# Aronszajn's intermediate Hamiltonians, which keep a few squares of a positive perturbation: one C–H σ bond and one C–O π bond of ethyl formate with the three bonds at C4 in one plane

Ethyl formate (C₃H₆O₂, SMILES CCOC=O, with its heavy atoms numbered from the left), with the three bonds at C4 in one plane. Bond lengths in Å: C4–O5 1.20; C4–H11 1.10. We keep 4 electrons in 4 localized RHF/6-31G orbitals, and freeze the other 36. Filled in the mean field: 1 = σ(C4–H11), 2 = π(C4–O5). Empty: 3 = π*(C4–O5), 4 = σ*(C4–H11). The exchange integrals (pq|pq) listed below are rounded up, to keep the repulsion positive.

H = Σ h_pq E_pq + ½ Σ (pq|rs) (E_pq E_rs − δ_qr E_ps), where E_pq = a†_p↑ a_q↑ + a†_p↓ a_q↓. It is defined by these rounded integrals, in units of 10 millihartree, with h_pq = h_qp and (pq|rs) = (qp|rs) = (rs|pq). Any others are zero.
h11 = −216, h22 = −183, h33 = −151, h44 = −124, h14 = −16, h23 = −6
(11|11) = 70, (11|22) = 35, (11|33) = 45, (11|44) = 64, (22|22) = 60, (22|33) = 51, (22|44) = 35, (33|33) = 54, (33|44) = 44, (44|44) = 64
(12|12) = 2, (13|13) = 4, (14|14) = 16, (23|23) = 15, (24|24) = 1, (34|34) = 3
(11|14) = 2, (11|23) = 9, (22|14) = 7, (22|23) = −10, (33|14) = 11, (33|23) = 2, (44|23) = 8
(12|13) = 2, (12|24) = 1, (12|34) = 2, (13|24) = 1, (13|34) = 3, (14|23) = 3, (24|34) = 1

Proved bounds are rounded outwards, and the gaps between them come from the printed numbers. Means, estimates and other approximate numbers below are rounded one at a time, so a list of them can miss its exact total in the last digit, and one that shows as zero may just be small.

Let E be the lowest energy of 4 electrons in a singlet. The plan is to write H = B + V, where B's spectrum is known and V is positive, and then to keep just enough of V. We use the whole space to decide what to keep. But the proof needs V's action on only a few states, so it also works when there are infinitely many, provided that B has only finitely many levels, and no continuum, below E. Write n1 = E_11, T12 = E_12 + E_21 and so on.

## A trial state

H is small enough to diagonalize numerically, so we use the ground state and its energy to choose a short trial state, allowing up to nine configurations and 30 determinants in all. For an upper bound, mix these configurations, where |2↑↓0⟩ means a†_1↑ a†_1↓ a†_2↑ a†_3↓ acting on the vacuum, and so on:
φ1 = |2200⟩
φ2 = |2020⟩
φ3 = |0202⟩
φ4 = |↑↑↓↓⟩ − 2|↑↓↑↓⟩ + |↑↓↓↑⟩ + |↓↑↑↓⟩ − 2|↓↑↓↑⟩ + |↓↓↑↑⟩
φ5 = |2↑↓0⟩ − |2↓↑0⟩
φ6 = |0220⟩
φ7 = |0022⟩
φ8 = |↑02↓⟩ − |↓02↑⟩
The determinant |2200⟩ has the energy −2·216 − 2·183 + 70 + 60 + 4·35 − 2·2 = −532. By the Slater–Condon rules, the lower triangle of ⟨φi|H + 532|φj⟩ is
φ1: 0
φ2: 15, 94
φ3: 16, 0, 180
φ4: 18, 6, 6, 1740
φ5: 0, 24, 0, 18, 112
φ6: 4, 2, 3, −12, −4, 152
φ7: 0, 16, 15, 18, 0, 1, 270
φ8: 0, 10, 0, 72, 10, 2, 6, 390
Take ψ = 200 φ1 − 33 φ2 − 17 φ3 − 2 φ4 + 7 φ5 − 4 φ6 + 3 φ7 + φ8. Then ⟨ψ|H + 532|ψ⟩ = −170664 and ⟨ψ|ψ⟩ = 41551, so E ≤ −532 − 170664/41551 ≤ −536.10.

## Choosing the solvable part

Taking V to be the whole repulsion would leave a lowest energy of about −806, which is far too low. So put only the repulsion of the density's fluctuation into V. That is ½ Σ (pq|rs) δE_pq δE_rs, with each δE measured from its mean in φ1, and an exact Cholesky factorization shows that it is a sum of squares. What it leaves of H is
−400 − 52 n1 − 32 n2 + 3 n3 + 32 n4 − T14 − 5.5 T23
Squaring a_p ± a_q and its adjoint bounds each ±T_pq by n_p + n_q, by 4 − n_p − n_q, and so by 2. Use the first if φ1 has fewer than two electrons in p and q, the second if it has more, and otherwise 2. Putting those squares into V too leaves
B = −413 − 52 n1 − 32 n2 + 3 n3 + 32 n4

From here on, measure energies from −532, so that the upper bound from ψ is −4.10. With the occupations written in a row, the lowest of B's 20 singlet levels are
−49 for 2200, −14 for 2110, 6 for 1210, 15 for 2101, 21 for 2020
Each square that we keep will have rank one, so adding it to B can lift only one level past a given energy. So a tight bound needs a square for each level of B below E. If no level lies between E and the energy of ψ, that is two squares.

## Keeping one square

Since V = H − B is positive, the Cauchy–Schwarz inequality gives V ≥ V|ψ⟩⟨ψ|V/⟨ψ|V|ψ⟩. More generally, for several states u,
V ≥ Σ V|u_j⟩ (S⁻¹)_jk ⟨u_k|V, with S_jk = ⟨u_j|V|u_k⟩,
because the difference is (1 − R)† V (1 − R), for R = Σ |u_j⟩ (S⁻¹)_jk ⟨u_k|V. Call B plus the right-hand side H′. It acts on each u just as H does, so it is best to start with a good trial state.
For the normalized ψ, V has a mean of about 41.6, and Vψ has a length of about 45.7, with 93% of its weight on 2200 and 5.5% on 0202, leaving out any smaller parts.

The lowest levels of H′ are now about −14.03, −4.15 and 6.00. In its lowest state, the part of V that has been left out has a mean of about 69.99.

## The second square

Let w be the lowest state of H′, normalized, and V′ the part of V that is left out. Adding a state χ to the u raises the energy of w by ⟨χ|V′|w⟩²/⟨χ|V′|χ⟩, but the lowest level can't rise past the present second one. For each new square, we evaluate that formula for every configuration of up to six determinants that the u don't already span. The leading candidates are those in the top three, either by that formula or by their weight in w. Here are the leading candidates out of 20 configurations, with computed values.

|2200⟩: weight 0.004 in w, raises its energy by 0.22, new lowest level −13.95
|2↑↓0⟩ − |2↓↑0⟩: weight 0.996 in w, raises its energy by 69.99, new lowest level −4.15
|2020⟩: weight 0.000 in w, raises its energy by 3.79, new lowest level −12.84
|0↑↓2⟩ − |0↓↑2⟩: weight 0.000 in w, raises its energy by 3.21, new lowest level −11.90

Take χ1 = |2↑↓0⟩ − |2↓↑0⟩. For the normalized χ1, V has a mean of about 70.0, and Vχ1 has a length of about 74.2, with 89% of its weight on 2110, 5.2% on 2020 and 4.6% on 0112, leaving out any smaller parts.

The lowest levels of H′ are now about −4.15, 6.00 and 15.00. In its lowest state, the part of V that has been left out has a mean of about 0.05.
The lowest level is now within about 12% of the upper bound, which is our rule for stopping.

## Proving the bound

Completing squares in two different orders shows that the number of levels of H′ below L is the number of levels of B below L, less the number of negative eigenvalues of the Weinstein–Aronszajn matrix
W_jk = S_jk + ⟨u_j|V (B − L)⁻¹ V|u_k⟩.
Take L = −4.16, which has two levels of B below it. With the states as written, and not normalized, the lower triangle of W is about
ψ: −389
χ1: −303, −828
Gaussian elimination in exact arithmetic, on the unrounded matrix, gives pivots of about −389 and −592, of which two are negative. So H′ has no level below L, and E ≥ −532 − 4.16 = −536.16.

## Result

So −536.16 ≤ E ≤ −536.10 is proved for this Hamiltonian. The window is 0.06 wide (about 0.60 millihartree), against the 4.1 by which the upper bound lies below the mean-field determinant. Diagonalizing in floating point gives E ≈ −536.13, which isn't part of the proof.

# The same method for one C–H σ bond and one C–O π bond of ethyl formate with the three bonds at C4 each 16° out of plane

Ethyl formate (C₃H₆O₂, SMILES CCOC=O, with its heavy atoms numbered from the left), with the three bonds at C4 each 16° out of plane. Bond lengths in Å: C4–O5 1.20; C4–H11 1.10. We keep 4 electrons in 4 localized RHF/6-31G orbitals, and freeze the other 36. Filled in the mean field: 1 = σ(C4–H11), 2 = π(C4–O5). Empty: 3 = π*(C4–O5), 4 = σ*(C4–H11). The exchange integrals (pq|pq) listed below are rounded up, to keep the repulsion positive.

H = Σ h_pq E_pq + ½ Σ (pq|rs) (E_pq E_rs − δ_qr E_ps), where E_pq = a†_p↑ a_q↑ + a†_p↓ a_q↓. It is defined by these rounded integrals, in units of 10 millihartree, with h_pq = h_qp and (pq|rs) = (qp|rs) = (rs|pq). Any others are zero.
h11 = −215, h22 = −184, h33 = −151, h44 = −126, h12 = −3, h13 = −3, h14 = −15, h23 = −7, h34 = 8
(11|11) = 70, (11|22) = 36, (11|33) = 44, (11|44) = 64, (22|22) = 59, (22|33) = 52, (22|44) = 36, (33|33) = 55, (33|44) = 43, (44|44) = 63
(12|12) = 2, (13|13) = 4, (14|14) = 16, (23|23) = 16, (24|24) = 2, (34|34) = 3
(11|12) = 1, (11|13) = 2, (11|14) = 2, (11|23) = 9, (11|24) = −1, (11|34) = 1, (22|14) = 7, (22|23) = −10, (22|24) = 1, (22|34) = 1, (33|12) = −1, (33|14) = 10, (33|23) = 1, (33|24) = 1, (33|34) = 1, (44|12) = 1, (44|13) = 2, (44|14) = −1, (44|23) = 8, (44|24) = −1, (44|34) = 1
(12|13) = 2, (12|14) = −1, (12|23) = −1, (12|24) = 1, (12|34) = 1, (13|14) = −1, (13|23) = −1, (13|24) = 1, (13|34) = 2, (14|23) = 4, (23|24) = −1, (24|34) = 1

Let E be the lowest energy of 4 electrons in a singlet.

## A trial state

H is small enough to diagonalize numerically, so we use the ground state and its energy to choose a short trial state, allowing up to nine configurations and 30 determinants in all. For an upper bound, mix these configurations, where |2↑↓0⟩ means a†_1↑ a†_1↓ a†_2↑ a†_3↓ acting on the vacuum, and so on:
φ1 = |2200⟩
φ2 = |2020⟩
φ3 = |0202⟩
φ4 = |2↑↓0⟩ − |2↓↑0⟩
φ5 = |↑↑↓↓⟩ − 2|↑↓↑↓⟩ + |↑↓↓↑⟩ + |↓↑↑↓⟩ − 2|↓↑↓↑⟩ + |↓↓↑↑⟩
φ6 = |20↑↓⟩ − |20↓↑⟩
φ7 = |0022⟩
φ8 = |↑↓20⟩ − |↓↑20⟩
φ9 = |0220⟩
The determinant |2200⟩ has the energy −2·215 − 2·184 + 70 + 59 + 4·36 − 2·2 = −529. By the Slater–Condon rules, the lower triangle of ⟨φi|H + 529|φj⟩ is
φ1: 0
φ2: 16, 90
φ3: 16, 0, 171
φ4: −2, 20, 0, 112
φ5: 24, 18, 18, 18, 1686
φ6: −2, 24, 0, 0, 12, 268
φ7: 0, 16, 16, 0, 24, 2, 259
φ8: 2, −6, 0, −2, −72, 2, 0, 186
φ9: 4, 2, 3, −4, −6, 0, 2, −8, 149
Take ψ = 500 φ1 − 93 φ2 − 45 φ3 + 24 φ4 − 6 φ5 + 12 φ6 + 9 φ7 − 11 φ8 − 11 φ9. Then ⟨ψ|H + 529|ψ⟩ = −1317059 and ⟨ψ|ψ⟩ = 262990, so E ≤ −529 − 1317059/262990 ≤ −534.00.

## Choosing the solvable part

Taking V to be the whole repulsion would leave a lowest energy of about −806, which is far too low. So put only the repulsion of the density's fluctuation into V. That is ½ Σ (pq|rs) δE_pq δE_rs, with each δE measured from its mean in φ1, and an exact Cholesky factorization shows that it is a sum of squares. What it leaves of H is
−402 − 49 n1 − 33.5 n2 + 2 n3 + 32 n4 − T12 + 0.5 T13 + T14 − 6 T23 + 0.5 T24 + 12 T34
Squaring a_p ± a_q and its adjoint bounds each ±T_pq by n_p + n_q, by 4 − n_p − n_q, and so by 2. Use the first if φ1 has fewer than two electrons in p and q, the second if it has more, and otherwise 2. Putting those squares into V too leaves
B = −422 − 48 n1 − 32.5 n2 − 10 n3 + 20 n4

From here on, measure energies from −529, so that the upper bound from ψ is −5.00. With the occupations written in a row, the lowest of B's 20 singlet levels are
−54 for 2200, −31.5 for 2110, −16 for 1210, −9 for 2020, −1.5 for 2101, 6.5 for 1120, 14 for 1201
Each square that we keep will have rank one, so adding it to B can lift only one level past a given energy. So a tight bound needs a square for each level of B below E. If no level lies between E and the energy of ψ, that is four squares.

## Keeping one square

For the normalized ψ, V has a mean of about 46.0, and Vψ has a length of about 48.8, with 96% of its weight on 2200 and 2.6% on 0202, leaving out any smaller parts.

The lowest levels of H′ are now about −31.56, −16.02 and −9.13. In its lowest state, the part of V that has been left out has a mean of about 87.50.

## The second square

Here are the leading candidates out of 20 configurations, with computed values.

|2200⟩: weight 0.005 in w, raises its energy by 2.94, new lowest level −30.90
|2↑↓0⟩ − |2↓↑0⟩: weight 0.995 in w, raises its energy by 87.48, new lowest level −16.03
|0202⟩: weight 0.000 in w, raises its energy by 0.01, new lowest level −31.56
|0↑↓2⟩ − |0↓↑2⟩: weight 0.000 in w, raises its energy by 2.12, new lowest level −30.46

Take χ1 = |2↑↓0⟩ − |2↓↑0⟩. For the normalized χ1, V has a mean of about 87.5, and Vχ1 has a length of about 91.4, with 92% of its weight on 2110, 3.1% on 0112 and 2.4% on 2020, leaving out any smaller parts.

The lowest levels of H′ are now about −16.03, −9.94 and −5.73. In its lowest state, the part of V that has been left out has a mean of about 75.88.

## The third square

|2200⟩: weight 0.003 in w, raises its energy by 0.24, new lowest level −16.01
|2020⟩: weight 0.000 in w, raises its energy by 0.11, new lowest level −16.02
|↑2↓0⟩ − |↓2↑0⟩: weight 0.997 in w, raises its energy by 75.84, new lowest level −9.94
|↑20↓⟩ − |↓20↑⟩: weight 0.000 in w, raises its energy by 1.40, new lowest level −15.67
|↑↓20⟩ − |↓↑20⟩: weight 0.000 in w, raises its energy by 1.40, new lowest level −15.75

Take χ2 = |↑2↓0⟩ − |↓2↑0⟩. For the normalized χ2, V has a mean of about 76.0, and Vχ2 has a length of about 78.4, with 94% of its weight on 1210, 2.0% on 1120, 2.0% on 1201 and 1.6% on 0211, leaving out any smaller parts.

The lowest levels of H′ are now about −9.94, −5.76 and −1.72. In its lowest state, the part of V that has been left out has a mean of about 95.17.

## The fourth square

|2200⟩: weight 0.032 in w, raises its energy by 69.72, new lowest level −5.78
|2↑0↓⟩ − |2↓0↑⟩: weight 0.002 in w, raises its energy by 0.06, new lowest level −9.94
|2020⟩: weight 0.919 in w, raises its energy by 94.94, new lowest level −5.77
|20↑↓⟩ − |20↓↑⟩: weight 0.000 in w, raises its energy by 2.71, new lowest level −9.42

Take χ3 = |2020⟩. For the normalized χ3, V has a mean of about 99.0, and Vχ3 has a length of about 104.6, with 90% of its weight on 2020, 2.6% on 2011, 2.3% on 2200 and 2.3% on 0022, leaving out any smaller parts.

The lowest levels of H′ are now about −5.77, −1.80 and 5.77. In its lowest state, the part of V that has been left out has a mean of about 8.48.

## The fifth square

|2200⟩: weight 0.836 in w, raises its energy by 0.10, new lowest level −5.73
|2↑0↓⟩ − |2↓0↑⟩: weight 0.098 in w, raises its energy by 7.78, new lowest level −5.38
|20↑↓⟩ − |20↓↑⟩: weight 0.001 in w, raises its energy by 0.38, new lowest level −5.70
|02↑↓⟩ − |02↓↑⟩: weight 0.002 in w, raises its energy by 0.29, new lowest level −5.66
|0202⟩: weight 0.007 in w, raises its energy by 0.01, new lowest level −5.76

Take χ4 = |2↑0↓⟩ − |2↓0↑⟩. For the normalized χ4, V has a mean of about 80.5, and Vχ4 has a length of about 84.0, with 92% of its weight on 2101, 4.6% on 2011 and 1.7% on 2110, leaving out any smaller parts.

The lowest levels of H′ are now about −5.38, 5.76 and 12.52. In its lowest state, the part of V that has been left out has a mean of about 0.75.
The lowest level is now within about 12% of the upper bound, which is our rule for stopping.

## Proving the bound

Take L = −5.39, which has four levels of B below it. With the states as written, and not normalized, the lower triangle of W is about
ψ: 83407
χ1: 2834, −448
χ2: 2961, −17.1, −900
χ3: 616, −593, −74.6, −2612
χ4: 18332, 405, 23.4, 8.46, 3512
Gaussian elimination in exact arithmetic, on the unrounded matrix, gives pivots of about 83407, −544, −980, −1923 and −81, of which four are negative. So H′ has no level below L, and E ≥ −529 − 5.39 = −534.39.

## Result

So −534.39 ≤ E ≤ −534.00 is proved for this Hamiltonian. The window is 0.39 wide (about 3.9 millihartree), against the 5 by which the upper bound lies below the mean-field determinant. Diagonalizing in floating point gives E ≈ −534.15, which isn't part of the proof.

# The same method for one C–H σ bond and one C–O π bond of ethyl formate with the three bonds at C4 each 32° out of plane

Ethyl formate (C₃H₆O₂, SMILES CCOC=O, with its heavy atoms numbered from the left), with the three bonds at C4 each 32° out of plane. Bond lengths in Å: C4–O5 1.20; C4–H11 1.10. We keep 4 electrons in 4 localized RHF/6-31G orbitals, and freeze the other 36. Filled in the mean field: 1 = σ(C4–H11), 2 = π(C4–O5). Empty: 3 = π*(C4–O5), 4 = σ*(C4–H11). The exchange integrals (pq|pq) listed below are rounded up, to keep the repulsion positive.

H = Σ h_pq E_pq + ½ Σ (pq|rs) (E_pq E_rs − δ_qr E_ps), where E_pq = a†_p↑ a_q↑ + a†_p↓ a_q↓. It is defined by these rounded integrals, in millihartree, with h_pq = h_qp and (pq|rs) = (qp|rs) = (rs|pq). Any others are zero.
h11 = −2125, h22 = −1871, h33 = −1540, h44 = −1325, h12 = −89, h13 = −57, h14 = −144, h23 = −82, h24 = −8, h34 = 99
(11|11) = 660, (11|22) = 388, (11|33) = 433, (11|44) = 608, (22|22) = 552, (22|33) = 529, (22|44) = 375, (33|33) = 559, (33|44) = 405, (44|44) = 626
(12|12) = 29, (13|13) = 35, (14|14) = 156, (23|23) = 172, (24|24) = 23, (34|34) = 19
(11|12) = 31, (11|13) = 36, (11|14) = 43, (11|23) = 89, (11|24) = −33, (11|34) = 23, (22|12) = −8, (22|13) = 5, (22|14) = 49, (22|23) = −68, (22|24) = 37, (22|34) = 2, (33|12) = −17, (33|13) = −3, (33|14) = 85, (33|23) = 5, (33|24) = 32, (33|34) = 13, (44|12) = 43, (44|13) = 37, (44|14) = −28, (44|23) = 65, (44|24) = −37, (44|34) = 23
(12|13) = 28, (12|14) = −36, (12|23) = −11, (12|24) = −3, (12|34) = 10, (13|14) = −13, (13|23) = −18, (13|24) = 5, (13|34) = 15, (14|23) = 43, (14|24) = 23, (14|34) = 11, (23|24) = −18, (23|34) = 23, (24|34) = 8

Let E be the lowest energy of 4 electrons in a singlet.

## A trial state

H is small enough to diagonalize numerically, so we use the ground state and its energy to choose a short trial state, allowing up to nine configurations and 30 determinants in all. For an upper bound, mix these configurations, where |20↑↓⟩ means a†_1↑ a†_1↓ a†_3↑ a†_4↓ acting on the vacuum, and so on:
φ1 = |2200⟩
φ2 = |2020⟩
φ3 = |0202⟩
φ4 = |20↑↓⟩ − |20↓↑⟩
φ5 = |↑↑↓↓⟩ − 2|↑↓↑↓⟩ + |↑↓↓↑⟩ + |↓↑↑↓⟩ − 2|↓↑↓↑⟩ + |↓↓↑↑⟩
φ6 = |↑↓20⟩ − |↓↑20⟩
φ7 = |0022⟩
φ8 = |02↑↓⟩ − |02↓↑⟩
φ9 = |0220⟩
The determinant |2200⟩ has the energy −2·2125 − 2·1871 + 660 + 552 + 4·388 − 2·29 = −5286. By the Slater–Condon rules, the lower triangle of ⟨φi|H + 5286|φj⟩ is
φ1: 0
φ2: 172, 837
φ3: 156, 0, 1526
φ4: −36, 342, 0, 2292
φ5: 258, 198, 198, 330, 15516
φ6: 36, −148, 0, 30, −930, 1806
φ7: 0, 156, 172, 26, 258, 46, 2323
φ8: −26, 0, 288, 58, 318, −46, 36, 2536
φ9: 35, 29, 19, 0, −60, −226, 23, 268, 1347
Take ψ = 500 φ1 − 108 φ2 − 51 φ3 + 24 φ4 − 8 φ5 − 24 φ6 + 12 φ7 + 12 φ8 − 16 φ9. Then ⟨ψ|H + 5286|ψ⟩ = −16809626 and ⟨ψ|ψ⟩ = 268025, so E ≤ −5286 − 16809626/268025 ≤ −5348.7.

## Choosing the solvable part

Taking V to be the whole repulsion would leave a lowest energy of about −8085, which is far too low. So put only the repulsion of the density's fluctuation into V. That is ½ Σ (pq|rs) δE_pq δE_rs, with each δE measured from its mean in φ1, and an exact Cholesky factorization shows that it is a sum of squares. What it leaves of H is
−3976 − 469 n1 − 379 n2 − 8.5 n3 + 229 n4 − 57 T12 + 8.5 T13 + 26.5 T14 − 26.5 T23 + 6.5 T24 + 146.5 T34
Squaring a_p ± a_q and its adjoint bounds each ±T_pq by n_p + n_q, by 4 − n_p − n_q, and so by 2. Use the first if φ1 has fewer than two electrons in p and q, the second if it has more, and otherwise 2. Putting those squares into V too leaves
B = −4340 − 412 n1 − 322 n2 − 155 n3 + 82.5 n4

From here on, measure energies from −5286, so that the upper bound from ψ is −62.7. With the occupations written in a row, the lowest of B's 20 singlet levels are
−522 for 2200, −355 for 2110, −265 for 1210, −188 for 2020, −117.5 for 2101, −98 for 1120, −27.5 for 1201, −8 for 0220, 49.5 for 2011
Each square that we keep will have rank one, so adding it to B can lift only one level past a given energy. So a tight bound needs a square for each level of B below E. If no level lies between E and the energy of ψ, that is six squares.

## Keeping one square

For the normalized ψ, V has a mean of about 427, and Vψ has a length of about 452, with 96% of its weight on 2200, leaving out any smaller parts.

The lowest levels of H′ are now about −355.5, −265.5 and −191.9. In its lowest state, the part of V that has been left out has a mean of about 917.8.

## The second square

Here are the leading candidates out of 20 configurations, with computed values.

|2200⟩: weight 0.005 in w, raises its energy by 11.2, new lowest level −353.7
|2↑↓0⟩ − |2↓↑0⟩: weight 0.995 in w, raises its energy by 917.4, new lowest level −265.7
|2↑0↓⟩ − |2↓0↑⟩: weight 0.000 in w, raises its energy by 24.6, new lowest level −350.3
|2020⟩: weight 0.000 in w, raises its energy by 14.2, new lowest level −353.7
|0↑↓2⟩ − |0↓↑2⟩: weight 0.000 in w, raises its energy by 16.7, new lowest level −349.0

Take χ1 = |2↑↓0⟩ − |2↓↑0⟩. For the normalized χ1, V has a mean of about 919, and Vχ1 has a length of about 959, with 92% of its weight on 2110, 2.6% on 0112 and 2.2% on 2101, leaving out any smaller parts.

The lowest levels of H′ are now about −265.7, −193.8 and −124.7. In its lowest state, the part of V that has been left out has a mean of about 791.0.

## The third square

|2200⟩: weight 0.004 in w, raises its energy by 5.7, new lowest level −265.1
|2020⟩: weight 0.000 in w, raises its energy by 1.6, new lowest level −265.6
|↑2↓0⟩ − |↓2↑0⟩: weight 0.992 in w, raises its energy by 790.0, new lowest level −193.9
|↑20↓⟩ − |↓20↑⟩: weight 0.000 in w, raises its energy by 17.7, new lowest level −262.1
|↑↓20⟩ − |↓↑20⟩: weight 0.000 in w, raises its energy by 12.6, new lowest level −264.0

Take χ2 = |↑2↓0⟩ − |↓2↑0⟩. For the normalized χ2, V has a mean of about 797, and Vχ2 has a length of about 827, with 93% of its weight on 1210, 2.5% on 1201 and 1.8% on 1120, leaving out any smaller parts.

The lowest levels of H′ are now about −193.9, −124.8 and −102.5. In its lowest state, the part of V that has been left out has a mean of about 1033.3.

## The fourth square

|2200⟩: weight 0.034 in w, raises its energy by 668.5, new lowest level −125.4
|2↑0↓⟩ − |2↓0↑⟩: weight 0.003 in w, raises its energy by 4.2, new lowest level −193.5
|2020⟩: weight 0.943 in w, raises its energy by 1030.6, new lowest level −125.1
|20↑↓⟩ − |20↓↑⟩: weight 0.000 in w, raises its energy by 52.1, new lowest level −185.3

Take χ3 = |2020⟩. For the normalized χ3, V has a mean of about 1025, and Vχ3 has a length of about 1096, with 87% of its weight on 2020, 4.9% on 2011, 2.5% on 2200 and 2.0% on 0022, leaving out any smaller parts.

The lowest levels of H′ are now about −125.1, −103.6 and −77.1. In its lowest state, the part of V that has been left out has a mean of about 768.8.

## The fifth square

|2↑0↓⟩ − |2↓0↑⟩: weight 0.954 in w, raises its energy by 766.9, new lowest level −103.6
|20↑↓⟩ − |20↓↑⟩: weight 0.000 in w, raises its energy by 16.5, new lowest level −122.9
|↑20↓⟩ − |↓20↑⟩: weight 0.001 in w, raises its energy by 9.1, new lowest level −124.3
|0220⟩: weight 0.000 in w, raises its energy by 0.2, new lowest level −125.1

Take χ4 = |2↑0↓⟩ − |2↓0↑⟩. For the normalized χ4, V has a mean of about 823, and Vχ4 has a length of about 864, with 91% of its weight on 2101, 2.7% on 2110, 2.7% on 2011 and 1.5% on 2002, leaving out any smaller parts.

The lowest levels of H′ are now about −103.6, −77.1 and −30.1. In its lowest state, the part of V that has been left out has a mean of about 922.2.

## The sixth square

|2200⟩: weight 0.001 in w, raises its energy by 96.5, new lowest level −86.8
|↑20↓⟩ − |↓20↑⟩: weight 0.004 in w, raises its energy by 0.3, new lowest level −103.6
|↑↓20⟩ − |↓↑20⟩: weight 0.945 in w, raises its energy by 917.4, new lowest level −77.5
|↑↓↑↓⟩ − |↑↓↓↑⟩ − |↓↑↑↓⟩ + |↓↑↓↑⟩: weight 0.000 in w, raises its energy by 51.7, new lowest level −94.0
|0220⟩: weight 0.001 in w, raises its energy by 23.1, new lowest level −102.1

Take χ5 = |↑↓20⟩ − |↓↑20⟩. For the normalized χ5, V has a mean of about 1001, and Vχ5 has a length of about 1052, with 91% of its weight on 1120, 4.2% on 1111 and 2.3% on 0220, leaving out any smaller parts.

The lowest levels of H′ are now about −77.5, −30.8 and −11.6. In its lowest state, the part of V that has been left out has a mean of about 154.3.

## The seventh square

|2200⟩: weight 0.751 in w, raises its energy by 3.9, new lowest level −76.9
|2002⟩: weight 0.007 in w, raises its energy by 11.5, new lowest level −75.4
|↑20↓⟩ − |↓20↑⟩: weight 0.156 in w, raises its energy by 134.2, new lowest level −70.2
|0202⟩: weight 0.007 in w, raises its energy by 1.6, new lowest level −77.0

Take χ6 = |↑20↓⟩ − |↓20↑⟩. For the normalized χ6, V has a mean of about 912, and Vχ6 has a length of about 953, with 91% of its weight on 1201, 3.3% on 1021 and 1.9% on 1210, leaving out any smaller parts.

The lowest levels of H′ are now about −70.2, −12.4 and 28.2. In its lowest state, the part of V that has been left out has a mean of about 24.5.
The lowest level is now within about 12% of the upper bound, which is our rule for stopping.

## Proving the bound

Take L = −70.2, which has six levels of B below it. With the states as written, and not normalized, the lower triangle of W is about
ψ: −116616
χ1: 80172, −4689.2
χ2: 73885, −21.141, −4843.0
χ3: 5352.5, −1692.5, 304.78, −7832.7
χ4: 82292, −5333.3, 511.33, −910.45, −26452
χ5: 29271, 471.84, −8785.8, 6349.0, 1532.2, −69089
χ6: 221453, 2501.7, 4890.3, −158.97, 584.84, 445.20, 40529
Gaussian elimination in exact arithmetic, on the unrounded matrix, gives pivots of about −116616, 50428, −9153, −7351, −20179, −53769 and −44, of which six are negative. So H′ has no level below L, and E ≥ −5286 − 70.2 = −5356.2.

## Result

So −5356.2 ≤ E ≤ −5348.7 is proved for this Hamiltonian. The window is 7.5 millihartree wide, against the 62.7 by which the upper bound lies below the mean-field determinant. Diagonalizing in floating point gives E ≈ −5351.4, which isn't part of the proof.